Nucleation of superconductivity at a surface in a reversing magnetic field

The linearized Ginzburg–Landau operator H = −∂²/∂x² + (−i∂/∂y − A(x))² + V(x) acts in the continuum half-plane, with ∂ψ/∂x = 0 at x = 0. The field B = A′ is −2 for 0 < x < 1.5, −0.5 for 1.5 < x < 3 and 1 for x > 3, and A(0) = 0. V is 0.5 for 0 < x < 1.5, and otherwise 0. Enclose E, the bottom of the spectrum.

Bounds are rounded outwards (lower ones down, upper ones up), and the least values of G and the parabolas' minima are rounded down. Gaps come from the printed numbers.

Here A = −2x, −½x − 2.25 and x − 6.75 in turn. For ψ = e^(iky)f(x), the potential for f is (A − k)² + V, with lowest level E(k).

From above, take f = −11 + 24x − 4x² on 0.5 < x < 5.5, and 0 elsewhere.
x | ∫f² | ∫f′² | ∫Af² | ∫A²f²
0.5 to 1.5 | 1448/15 | 784/3 | −3568/15 | 63176/105
1.5 to 3 | 3684/5 | 72 | −40365/16 | 1941957/224
3 to 5.5 | 2500/3 | 1000/3 | −59375/24 | 2546875/336
The best k is ⟨A⟩ ≈ −3.14078, with energy 0.4000 + 10.1107 − 9.8645 + 0.0290 (the last from V), so E ≤ 0.676.

At k = −3.2, for any continuous F, expanding ∫(f′ + Ff)² ≥ 0 bounds E(k) by the least of G = F′ − F² + (A + 3.2)² + V.
x | F | G | least
0 to 0.5 | −2.88x | 7.86 − 12.8x − 4.2944x² | 0.386
0.5 to 1 | −1.56 + 0.24x | 8.5464 − 12.0512x + 3.9424x² | 0.437
1 to 1.5 | −2.08 + 0.76x | 7.1736 − 9.6384x + 3.4224x² | 0.387
1.5 to 2 | −2.8 + 1.24x | −5.6975 + 5.994x − 1.2876x² | 0.396
2 to 2.5 | −1.28 + 0.48x | −0.2559 + 0.2788x + 0.0196x² | 0.380
2.5 to 3 | −0.88 + 0.32x | 0.4481 − 0.3868x + 0.1476x² | 0.403
3 to 3.5 | −1.36 + 0.48x | 11.2329 − 5.7944x + 0.7696x² | 0.380
3.5 to 4 | −1.64 + 0.56x | 10.4729 − 5.2632x + 0.6864x² | 0.383
4 to 4.5 | −1.64 + 0.56x | 10.4729 − 5.2632x + 0.6864x² | 0.402
above 4.5 | −3.62 + x | 0.4981 + 0.14x | 1.128
The boundary term has the right sign, as F(0) = 0 ≥ 0, so E(−3.2) ≥ 0.380, against an uncertified estimate of 0.576.

Outside −6.25 ≤ k ≤ 2.5, |A − k| ≥ 2.5 for 0 ≤ x ≤ 3. Any zero of A − k then has 2.5 magnetic lengths of uniform field on each side. Cut out with Neumann ends, that oscillator starts above 0.98|B|, and the potential is higher everywhere else, so E(k) ≥ 0.98. In between, E(k) − k² is a minimum of functions linear in k, so it's concave and lies above its chords. Fine step potentials bound E(k) at each node:
k | E(k) ≥ | parabola below E back to the last node (rounded) | its minimum
−6.25 | 8.728 | – | –
−3.6 | 0.686 | k² + 6.8153k + 12.2610 | 0.686 at −3.6
−3.2 | 0.576 | k² + 6.5250k + 11.2160 | 0.572 at −3.26
−3 | 0.608 | k² + 6.3600k + 10.6880 | 0.575 at −3.18
−2.7 | 0.734 | k² + 6.1200k + 9.9680 | 0.608 at −3
−2.1 | 0.966 | k² + 5.1867k + 7.4480 | 0.722 at −2.59
−1 | 0.999 | k² + 3.1300k + 3.1290 | 0.679 at −1.57
−0.2 | 0.999 | k² + 1.2000k + 1.1990 | 0.839 at −0.60
0.7 | 0.999 | k² − 0.5000k + 0.8590 | 0.796 at 0.25
1.6 | 0.999 | k² − 2.3000k + 2.1190 | 0.796 at 1.15
2.5 | 0.999 | k² − 4.1000k + 4.9990 | 0.796 at 2.05
The weakest stretch, −3.6 to −3.2, gives E ≥ 0.572.

Finite elements at k = −3.22 give E ≤ 0.576224. Adding nodes where the bound is weakest, with each E(k) bounded to five places:
nodes | weakest k | lower | gap/max abs(B) | seconds
2 | −1.43 | −15 | 7.8 | 0.5
4 | 0.75 | −2.1 | 1.3 | 0.9
7 | −0.15 | 0.27 | 0.15 | 2
11 | −3.26 | 0.5726 | 0.0018 | 2
15 | −3.22 | 0.576174 | 2.5e-5 | 3
With 15 nodes, the parabolas stay above the unrounded upper bound outside [−3.23, −3.2], so any minimizing k lies there.

At k = −3.22, ⟨x⟩ ≈ 2.89, ⟨(A − k)²⟩ ≈ 0.209 and E″ ≈ 1.4, and the regions hold 0.0518, 0.5000 and 0.4482 of the state (uncertified). The band dips at least 0.423 below the bulk Landau level 1.